Three qubits on a chain with antisymmetric exchange, and two modes with transverse and longitudinal coupling

With Pauli matrices X, Y, Z and untruncated oscillators a and b, in units of a's quantum,
H = 0.25(Z₁ + Z₂ + Z₃) + 0.5(X₁Z₂ − Z₁X₂ + X₂Z₃ − Z₂X₃) + a†a + 2b†b + 0.4X₂(a + a†) + 0.4(Z₁ − Z₂ + Z₃)(b + b†).
Bound the ground energy E from below, by sums of squares and by constraints on the ground state's moments.

Bounds are rounded outwards (lower ones down, upper ones up). Gaps and percentages come from the printed numbers.

H is real. A Ritz state with up to 8 quanta gives E ≤ −1.77087103, which is S ≈ 0.148 below the uncoupled level at −1.623. Dropping the squares A†A with A = 0.4X₂ + a and 2A†A with A = 0.2(Z₁ − Z₂ + Z₃) + b leaves −0.4 + 0.25(Z₁ + Z₂ + Z₃) + 0.5(X₁Z₂ − Z₁X₂ + X₂Z₃ − Z₂X₃) + 0.16(Z₁Z₂ − Z₁Z₃ + Z₂Z₃), so E ≥ −1.9263, a gap of 1.1 S.

Any other squares A†A may be dropped too, if what remains acts on the qubits alone. Letting A combine a, a†, b, b† and qubit operators of the same symmetry gives −1.7755, closing 97% of that gap. Further terms in A, the best pair first, with the runners-up in brackets:
X₂a and X₂a†: −1.7740, 98% closed (in their place, the pair with X₂b would reach about −1.7740 and that with X₁X₂b −1.7740).
iY₂a and iY₂a†: −1.7725, 99% closed (in their place, the pair with iX₁Z₂Y₃a would reach about −1.7726 and that with iY₁Z₂X₃a −1.7726).
X₁X₂X₃a and X₁X₂X₃a†: −1.7720, 99% closed (in their place, the pair with X₁X₃b would reach about −1.7720 and that with iX₁Z₂Y₃a −1.7721).

Allowing every A that is linear in the oscillators is the same as minimizing ⟨H⟩ over moments of degree 2 with all ⟨A†A⟩ ≥ 0, and gives −1.7708728. An eigenstate also has ⟨[H, O]⟩ = 0.
A ground state has ⟨O†[H, O]⟩ ≥ 0 as well, since O cannot lower its energy. The cases that limit the fourth moments are
O = a²: ⟨0.8X₂a†²a + 2a†²a²⟩ ≤ 0.
O = ab: ⟨0.4(Z₁a†b†a − Z₂a†b†a + Z₃a†b†a + X₂a†b†b) + 3a†b†ab⟩ ≤ 0.
O = b²: ⟨0.8(Z₁b†²b − Z₂b†²b + Z₃b†²b) + 4b†²b²⟩ ≤ 0.

In the table O runs over the products whose commutator fits the degree, and ⟨Oᵢ†[H, Oⱼ]⟩ is a positive matrix. A row keeps the bound from a subset of its constraints if that came out higher.
constraints | moments | lower bound | gap/S | time
degree 2: squares | 491 | −1.7708728 | 1.2e-5 | 0.2 s
and [H, O] | 491 | −1.77087186 | 5.6e-6 | 0.3 s
and O†[H, O] | 491 | −1.77087186 | 5.6e-6 | 1 s
degree 4: squares alone | 2263 | −1.7708728 | 1.2e-5 | 10 s
and O†[H, O] for O = a², ab, b² | 2263 | −1.77087123 | 1.4e-6 | 20 s
and [H, O] | 2263 | −1.77087113 | 6.8e-7 | 30 s
and O†[H, O] | 2263 | −1.77087113* | 6.8e-7 | 200 s
*Proved, but the solver was too inaccurate to tell whether these constraints give more.
Squares of degree 4 alone gain nothing, as their quartic terms cannot cancel. The solver's residuals are bounded with the ground state's ‖aᵏψ‖ ≤ 0.4ᵏ and ‖bᵏψ‖ ≤ 0.6ᵏ, which follow from taking those powers for O. Maximizing ⟨H⟩ under the last row's constraints gives E ≤ −1.7694 with no trial state.

With ⟨H⟩ held below the Ritz bound, the sixth row encloses these moments of the equal mixture of ground states:
moment | first row's optimum (uncertified) | proved
⟨Z₁⟩ | −0.152 | [−0.1522, −0.1521]
⟨Z₂⟩ | −0.709 | [−0.7095, −0.7094]
⟨Z₃⟩ | −0.152 | [−0.1522, −0.1521]
⟨X₁Z₂⟩ | −0.784 | [−0.7843, −0.7842]
⟨Z₁X₂⟩ | 0.501 | [0.5006, 0.5007]
⟨X₂Z₃⟩ | −0.501 | [−0.5007, −0.5006]
⟨Z₂X₃⟩ | 0.784 | [0.7842, 0.7843]
⟨X₂a⟩ | −0.167 | [−0.1668, −0.1667]
⟨Z₁b⟩ | −0.079 | [−0.0792, −0.0791]